A particle in a floor plan of seven rectangles

· A B ·
· C · ·
D E F G

The columns are 4, 2, 4 and 2 wide, and the rows, from the top, 4, 2 and 1 high. Bound the lowest eigenvalue λ of the continuum −∇² in the lettered region, with ψ = 0 on its walls. How is the kinetic energy shared between the directions?

Bounds, including the ranges in percent, are rounded outwards (lower ones down, upper ones up). Gaps and those ranges come from the printed bounds.

Enlarging the region lowers λ, so the enclosing 12×7 box gives λ ≥ π²(1/144 + 1/49) ≥ 0.2699. Rounding it into a disc of the same area 40 also lowers it (Faber–Krahn), so λ ≥ 2.4048²π/40 ≥ 0.4542. Along a wall-to-wall chord of length ℓ, the kinetic energy is at least π²/ℓ² per unit probability. Summed over the axis-parallel chords through a point, 1/ℓ² is 1/144 + 1/49 = 193/7056 in E; 1/49 + 1/36 = 85/1764 in A; 1/36 + 1/16 = 13/144 in B; 1/49 + 1/4 = 53/196 in C; 1/144 + 1 = 145/144 in D, F and G. So λ ≥ 193π²/7056 ≥ 0.2699.

The inscribed 6×4 rectangle AB gives λ ≤ 13π²/144 ≤ 0.8911. A better trial state mixes the normalized ground states of two rectangles, each extended by zero: u₁ on AB (6×4, level 0.8911) and u₂ on ACE (2×7, level 2.669). Where they overlap, (∫uᵢuⱼ, ∫∇uᵢ·∇uⱼ) is (0.249, 0.119) for u₁u₂. These are rounded to the safe side, and ψ = 50u₁ + 3u₂ has ∫ψ² ≥ 2583.7 and ∫|∇ψ|² ≤ 2287.471, so λ ≤ 0.8854.

Hersch's method gives each shared edge its own number p, and adds p∫ψ² over that edge to the energy on one side and −p∫ψ² on the other, which changes nothing in total. Each rectangle then separates into intervals with these Robin coefficients at their ends (∞ at walls), and λ is at least the lowest rectangle's level. The table gives each interval's two coefficients and its ground state, with rounded constants and coordinates measured within the rectangle, and adds up the exact levels, each rounded down.

rectangle | x ends: ground state | y ends: ground state | level ≥
A | (∞, −0.19): sin(0.641x) | (1.27, ∞): sin(0.665(4−y)) | 0.411 + 0.442 = 0.853
B | (0.19, ∞): sin(0.486(4−x)) | (∞, ∞): sin(πy/4) | 0.236 + 0.616 = 0.852
C | (∞, ∞): sin(πx/2) | (1.18, −1.27): cosh(1.27y + 1.6) | 2.467 − 1.615 = 0.852
D | (∞, −3): sinh(3.00x) | (∞, ∞): sin(πy) | −9.000 + 9.869 = 0.869
E | (3, 3): sin(1.19x + 0.38) | (∞, −1.18): sinh(0.748y) | 1.421 − 0.560 = 0.861
F | (−3, 3): exp(−3x) | (∞, ∞): sin(πy) | −9.000 + 9.869 = 0.869
G | (−3, ∞): sinh(3.00(2−x)) | (∞, ∞): sin(πy) | −9.000 + 9.869 = 0.869

Hence λ ≥ 0.852, set by B and C. Subdividing tightens this. Each row below uses the optimal p on its grid for the lower bound, and Rayleigh–Ritz with piecewise biquadratic functions for the upper one. Graded parts grow as 1:3:5:… from both ends.

parts per side | numbers p | functions | lower | upper | gap/upper | time
1 | 6 | 13 | 0.853 | 0.886 | 3.7% | 5 ms
2 equal | 40 | 81 | 0.858 | 0.877 | 2.2% | 20 ms
4 equal | 192 | 385 | 0.8646 | 0.8718 | 0.83% | 30 ms
8 equal | 832 | 1665 | 0.8678 | 0.8710 | 0.37% | 70 ms
8 graded | 832 | 1665 | 0.8693 | 0.8708 | 0.17% | 0.1 s
16 graded | 3456 | 6913 | 0.87021 | 0.87062 | 0.047% | 0.3 s

The certificate's 0.852 closes 96% of the gap between Faber–Krahn's 0.4542 and the upper bound 0.87062.

Let T be the ground state's kinetic energy along the x axis. Multiplying that term by t is the same as dividing lengths along the axis by √t, and the new level is at most 0.87062 + (t − 1)T.

t | lower | upper | hence
0.25 | 0.405 | 0.597 | T ≤ 0.621
0.64 | 0.76283 | 0.76370 | T ≤ 0.300
0.81 | 0.81447 | 0.81522 | T ≤ 0.296
1.21 | 0.93000 | 0.93064 | T ≥ 0.282
1.44 | 0.99495 | 0.99555 | T ≥ 0.282
4 | 1.7039 | 1.7045 | T ≥ 0.277

With 0.87021 ≤ λ ≤ 0.87062, T is 32% to 35% of λ along x (the best trial state has 33.1%).